The Hartree–Fock weight in AsH₂⁺, from energy moments

AsH₂⁺ lies in the yz plane, with z pointing from As along the bisector of its two equal bonds. It has As–H = 1.54 Å and ∠HAsH = 91°. Ĥ is the Coulomb Hamiltonian of 6 electrons (28 more are frozen) in 6 orbitals: 8a₁² 4b₂² 9a₁² of Hartree–Fock (RHF) in cc-pVDZ, and the 3 virtual combinations closest to the STO-3G space. Its rounded integrals define a finite-basis problem, not the continuum one. Energies are in mEh, with totals counted from E(RHF) = −2234.982 Eh. The Fock levels are 8a₁ −1096 (75% on As), 4b₂ −777 (52% on H), 9a₁ −697 (79% on As), 4b₁ −261 (100% on As), 5b₂ 29 (52% on As) and 10a₁ 124 (54% on H). Percentages are uncertified weights of orbitals on sets of like atoms and, below, of vectors in excitations i → a of the RHF determinant (only the largest are listed).

ψ is the lowest of 56 ¹A₁ states (in C₂v), with energy E₀. Bound w = |⟨Φ|ψ⟩|², for the RHF determinant Φ, from its Lanczos coefficients a_k (diagonal) and b_k, which encode its energy moments, and a sharp floor under the second level. Bounds are rounded outwards. Widths are taken from the printed bounds; other table entries, intermediate steps and diagnostics use unrounded values.

As exceptions, (V/D)², the share of the variance and the share of the slack come from the printed numbers.

The second ¹A₁ level (88% 9a₁² → 4b₁²), rounded down, is β = 234. A verified Cholesky factorization of Ĥ − β plus a rank-one term proves that only ψ lies below it (this step needs the whole matrix, and is not timed below). So w is Φ's whole weight below 234. These are the heaviest excitations in ψ, each with the norm V and mean energy D of its part of ĤΦ, and the first-order weight (V/D)² (all uncertified):
excitation | coupling V | energy D | (V/D)² | weight in ψ
4b₂ 9a₁ → 5b₂ 10a₁ | 96 | 1116 | 0.0074 | 0.0098
9a₁² → 4b₁² | 36 | 293 | 0.015 | 0.0084
4b₂² → 5b₂² | 84 | 1023 | 0.0067 | 0.0066
8a₁ 9a₁ → 4b₁² | 48 | 726 | 0.0044 | 0.0053
8a₁² → 4b₁² | 76 | 1079 | 0.0050 | 0.0044

Their V² make up 53% of the variance, b₁² = 219.32². With a₁ = 0, Cantelli's inequality gives w ≥ 234²/(234² + 219.32²) ≈ 0.532. Next, a₂ = 1125.67, so the Ritz values are 562.835 ∓ √(562.835² + 219.32²) = −41.22 and 1166.89. As E₀ is below the first, averaging (Ĥ − 1166.89)² in Φ gives w ≤ (219.32² + 1166.89²)/1208.11² ≈ 0.966 (Gauss). For the other side, the pivots of the Lanczos matrix minus β start from d₁ = −234, with d₂ = 1125.67 − 234 + 219.32²/234 = 1097.2. Closing the chain with a* = β + b₂²/d₂ = 234 + 421.37²/1097.2 = 395.8 makes β an eigenvalue, with the levels −60.4, 234 and 1347.9 (Gauss–Radau) and the lowest eigenvector (1, −0.2752, 0.2542). No spectrum with these moments has less weight below β (Chebyshev–Markov–Stieltjes), so w ≥ 1/(1 + 0.2752² + 0.2542²) ≈ 0.876.

Repeating this for 8 steps (0.2 ms to find a_k and b_k), the lowest levels also enclose E₀ (Lehmann, Ritz). The last column uses the uncertified w = 0.95028:
k | a_k | b_k | d_k | a* | E₀ ≥ | E₀ ≤ | w ≥ | w ≤ | width/(1 − w)
1 | 0 | 219 | −234 | 28 | −205.6 | 0 | 0.532 | 1 | 9.4
2 | 1126 | 421 | 1097 | 396 | −60.4 | −41.2 | 0.876 | 0.966 | 1.8
3 | 1655 | 668 | 1260 | 588 | −48.3 | −45.1 | 0.937 | 0.958 | 0.42
4 | 1656 | 855 | 1068 | 918 | −46.79 | −45.89 | 0.9473 | 0.9541 | 0.14
5 | 1581 | 649 | 663 | 868 | −46.51 | −46.25 | 0.9495 | 0.9521 | 0.052
6 | 1434 | 668 | 565 | 1023 | −46.452 | −46.376 | 0.95009 | 0.95099 | 0.018
7 | 1555 | 713 | 532 | 1188 | −46.440 | −46.417 | 0.95023 | 0.95054 | 0.0062
8 | 1701 | 690 | 512 | 1164 | −46.4371 | −46.4314 | 0.950267 | 0.950358 | 0.0018

At k = 3, 63% of the slack is in the lower bound, whose spectrum puts 0.027 at 234. The true second level has 0.0052, and the heaviest excited levels have 0.0052 at 234 (88% 9a₁² → 4b₁²), 0.010 at 912 (35% 9a₁² → 5b₂²) and 0.0063 at 1060 (29% 4b₂² → 10a₁²), uncertified. Lowering β to 94 or 10 would leave w ≥ 0.897 or 0.700. Knowing E₀ = −46.44 would give Eckart's w ≥ 234/280.44 ≈ 0.834, and Gordon's w ≤ 1/(1 + (46.44/219.32)²) ≈ 0.958, and then [0.939, 0.953] at k = 2, [0.9487, 0.9514] at k = 3 and [0.94988, 0.95061] at k = 4.

Varying As–H, with new orbitals each time:
As–H | b₁ | a₂ | b₂ | β | w ≥ (Cantelli) | w at k = 2 | w later | heaviest excitation
1.30 Å | 212 | 1390 | 496 | 248 | 0.577 | [0.902, 0.979] | [0.9604, 0.9646] at k = 5 | 1.3% 9a₁² → 4b₁²
1.54 Å | 219 | 1126 | 421 | 234 | 0.532 | [0.876, 0.966] | [0.9495, 0.9521] at k = 5 | 0.98% 4b₂ 9a₁ → 5b₂ 10a₁
1.80 Å | 227 | 908 | 400 | 192 | 0.417 | [0.804, 0.948] | [0.9247, 0.9268] at k = 5 | 2.2% 4b₂ 9a₁ → 5b₂ 10a₁
2.10 Å | 235 | 732 | 409 | 116 | 0.196 | [0.625, 0.921] | [0.8723, 0.8766] at k = 5 | 4.6% 4b₂ 9a₁ → 5b₂ 10a₁
2.50 Å | 244 | 588 | 433 | 10 | 0.001 | [0.220, 0.885] | [0.7639, 0.7671] at k = 7 | 9.1% 4b₂ 9a₁ → 5b₂ 10a₁

So w falls at each step from 1.30 Å to 2.50 Å.